Cutting a C₂₁H₁₅ anion with four hexagons into fragments: lower bounds in the Hubbard model

The neutral parent is C₂₁H₁₅, with the SMILES [CH2]c1ccc2c(C=C)cc3c4ccccc4ccc3c2c1. Its 21 carbons, numbered in that order, have one π orbital each, and the 24 bonds are 1–2–…–8, 9–10–…–21, 2–21, 5–20, 6–9, 10–19 and 11–16. The Hamiltonian is H = −t Σ hᵢⱼ + U Σ nᵢ↑nᵢ↓, where hᵢⱼ = Σσ (c†ᵢσ cⱼσ + h.c.) hops along a bond. Here t = 1 and U = 3, so energies are in units of t.

We bound E₀, the lowest energy of this finite lattice model with 22 π electrons, using interacting pieces of at most six atoms.

Bounds are rounded outwards (lower ones down, upper ones up), unless marked “about”. Gaps and percentages come from the printed numbers.

From above, the best determinant found, with Sᶻ = 1, gives −11.681 and a matrix-product state of bond dimension 300 gives E₀ ≤ −14.121, with a hopping energy of −25.3. For a lower bound, put xᵢ = nᵢ − 1 and qᵢ = xᵢ²/2. Since Σxᵢ = 1, the on-site terms equal 3Σqᵢ + 1.5, and any multiple μ(Σxᵢ − 1) can be subtracted. If H is cut into pieces, E₀ is at least the sum of their lowest eigenvalues, each taken over all electron numbers N and spins S (Anderson's bound).

Start with the bonds. Each term is shared equally among those of the 24 pieces that contain it. Here μ = 1.8, which leaves a constant of 3.3. Like pieces share a row.

piece | how many | N, S | energy ≥
−h₁₂ + 3q₁ + q₂ − 1.8x₁ − 0.6x₂ | 1 | 2, 0 | −1.3630
−h₂₃ + q₂ + 1.5q₃ − 0.6x₂ − 0.9x₃ | 11 | 2, 0 | −1.4820
−h₃₄ + 1.5(q₃ + q₄) − 0.9(x₃ + x₄) | 5 | 2, 0 | −1.3861
−h₅₆ + q₅ + q₆ − 0.6(x₅ + x₆) | 6 | 2, 0 | −1.5616
−h₇₈ + 1.5q₇ + 3q₈ − 0.9x₇ − 1.8x₈ | 1 | 2, 0 | −1.2313

So E₀ ≥ 3.3 − 1.3630 − 11×1.4820 − 5×1.3861 − 6×1.5616 − 1.2313 = −31.8964. The pieces' ground states disagree: ⟨q₇⟩ is 0.144 in {7, 8} but 0.179 in {6, 7} (the trial state has 0.131). Moving a little of a term to the piece where it contributes the higher energy raises the sum.

The next table tunes the shares, then adds a free-electron piece that spans the whole graph (its minimum is −Σ|one-electron levels|), and then lets overlapping pieces trade terms Sᵢ·Sⱼ, xᵢxⱼ and longer hops that cancel in the sum. Each entry has its own tuned μ. A piece that lies inside a larger one is dropped. A linking piece is a bond that those rings miss, with its neighbours if that makes at most six.

pieces | how many | atoms in each | equal | tuned | free piece | trades | gap/hopping energy | seconds
bonds | 24 | 2 | −31.90 | −31.63 | −21.92 | −21.92 | 31% | 2.1
stars (an atom and its neighbours) | 19 | 3–4 | −18.83 | −17.12 | −17.12 | −16.93 | 11% | 3.9
connected triples | 35 | 3 | −21.39 | −20.12 | −18.76 | −18.46 | 17% | 6.4
hexagons with linking pieces | 6 | 4–6 | −18.15 | −17.65 | −16.87 | −16.60 | 9.8% | 11
connected sets of four | 59 | 4 | −21.30 | −16.83 | −16.83 | −16.27 | 8.5% | 88
bonds with all their neighbours | 22 | 4–6 | −18.72 | −16.39 | −16.39 | −15.60 | 5.8% | 63

For the bonds with all their neighbours, the three steps remove 51%, 0% and 17% of the equal shares' gap. The connected sets of four end above the hexagons with linking pieces, although the latter have up to six atoms. Without the free piece, the tuned bonds do worse than simply dropping U, which gives about −28.40.

Here is a whole certificate on the hexagons with linking pieces, with the shares from the column “free piece” rounded. Here μ = 0.9, which leaves a constant of 2.4. A piece's slack is its mean in the trial state less its bound.

piece | copies | N, S | energy ≥ | slack
−h₁₂ − 0.6(h₂₃ + h₂,₂₁) + 3q₁ + 2.4q₂ + 0.35q₃ + 0.55q₂₁ − 0.9x₁ − 0.55x₂ − 0.1x₃ − 0.2x₂₁ | 1 | 5, 1/2 | −1.664 | 0.127
−0.4h₂₃ − 0.35h₂,₂₁ − 0.95h₃₄ − 0.85h₄₅ − 0.45h₅,₂₀ − 0.55h₂₀,₂₁ + 0.6q₂ + 2.65q₃ + 3q₄ + 1.65q₅ + 2.2q₂₀ + 2.45q₂₁ − 0.35x₂ − 0.8x₃ − 0.9x₄ − 0.45x₅ − 0.55x₂₀ − 0.7x₂₁ | 1 | 7, 1/2 | −2.489 | 0.436
−0.55h₅₆ − 0.95h₆₇ − 0.45h₆₉ − h₇₈ + 0.75q₅ + 2.35q₆ + 3(q₇ + q₈) + 0.7q₉ − 0.15(x₅ + x₉) − 0.55x₆ − 0.9(x₇ + x₈) | 1 | 5, 1/2 | −2.196 | 0.214
−0.25(h₅₆ + h₁₉,₂₀) − 0.15h₅,₂₀ − 0.4h₆₉ − 0.55h₉,₁₀ − 0.3h₁₀,₁₉ + 0.6q₅ + 0.65q₆ + 2.3q₉ + 1.95q₁₀ + 1.05q₁₉ + 0.8q₂₀ − 0.25x₅ − 0.3(x₆ + x₁₉ + x₂₀) − 0.7x₉ − 0.4x₁₀ | 1 | 6, 0 | −1.247 | 0.415
−0.25(h₁₀,₁₁ + h₁₀,₁₉) − 0.3h₁₁,₁₆ − 0.65(h₁₆,₁₇ + h₁₈,₁₉) − 0.9h₁₇,₁₈ + 1.05q₁₀ + 1.1q₁₁ + 1.4q₁₆ + 3(q₁₇ + q₁₈) + 1.95q₁₉ − 0.45x₁₀ − 0.35x₁₁ − 0.4x₁₆ − 0.9(x₁₇ + x₁₈) − 0.6x₁₉ | 1 | 7, 1/2 | −1.986 | 0.480
−0.65h₁₁,₁₂ − 0.3h₁₁,₁₆ − 0.9h₁₂,₁₃ − (h₁₃,₁₄ + h₁₄,₁₅) − 0.7h₁₅,₁₆ + 1.9q₁₁ + 3(q₁₂ + q₁₃ + q₁₄ + q₁₅) + 1.6q₁₆ − 0.6x₁₁ − 0.9(x₁₂ + x₁₃ + x₁₄ + x₁₅) − 0.55x₁₆ | 1 | 7, 1/2 | −3.192 | 0.324
−0.05(h₂,₂₁ + h₃₄ + h₆₇) − 0.15(h₄₅ + h₆₉) − 0.2h₅₆ − 0.4(h₅,₂₀ + h₁₁,₁₆) − 0.45(h₉,₁₀ + h₁₀,₁₉ + h₂₀,₂₁) − 0.75(h₁₀,₁₁ + h₁₉,₂₀) − 0.35(h₁₁,₁₂ + h₁₆,₁₇ + h₁₈,₁₉) − 0.1(h₁₂,₁₃ + h₁₇,₁₈) − 0.3h₁₅,₁₆ − 0.05(x₅ + x₆ + x₉ + x₁₀ + x₂₀) + 0.05(x₁₁ + x₁₆) | 1 | free | −6.616 | 0.873

So E₀ ≥ 2.4 − 1.664 − 2.489 − 2.196 − 1.247 − 1.986 − 3.192 − 6.616 = −16.990. The slacks add up to 2.869, which is this certificate's gap, and 30% of that lies in the free piece. The best entry in the table of all the cuts gives −15.60 ≤ E₀ ≤ −14.121.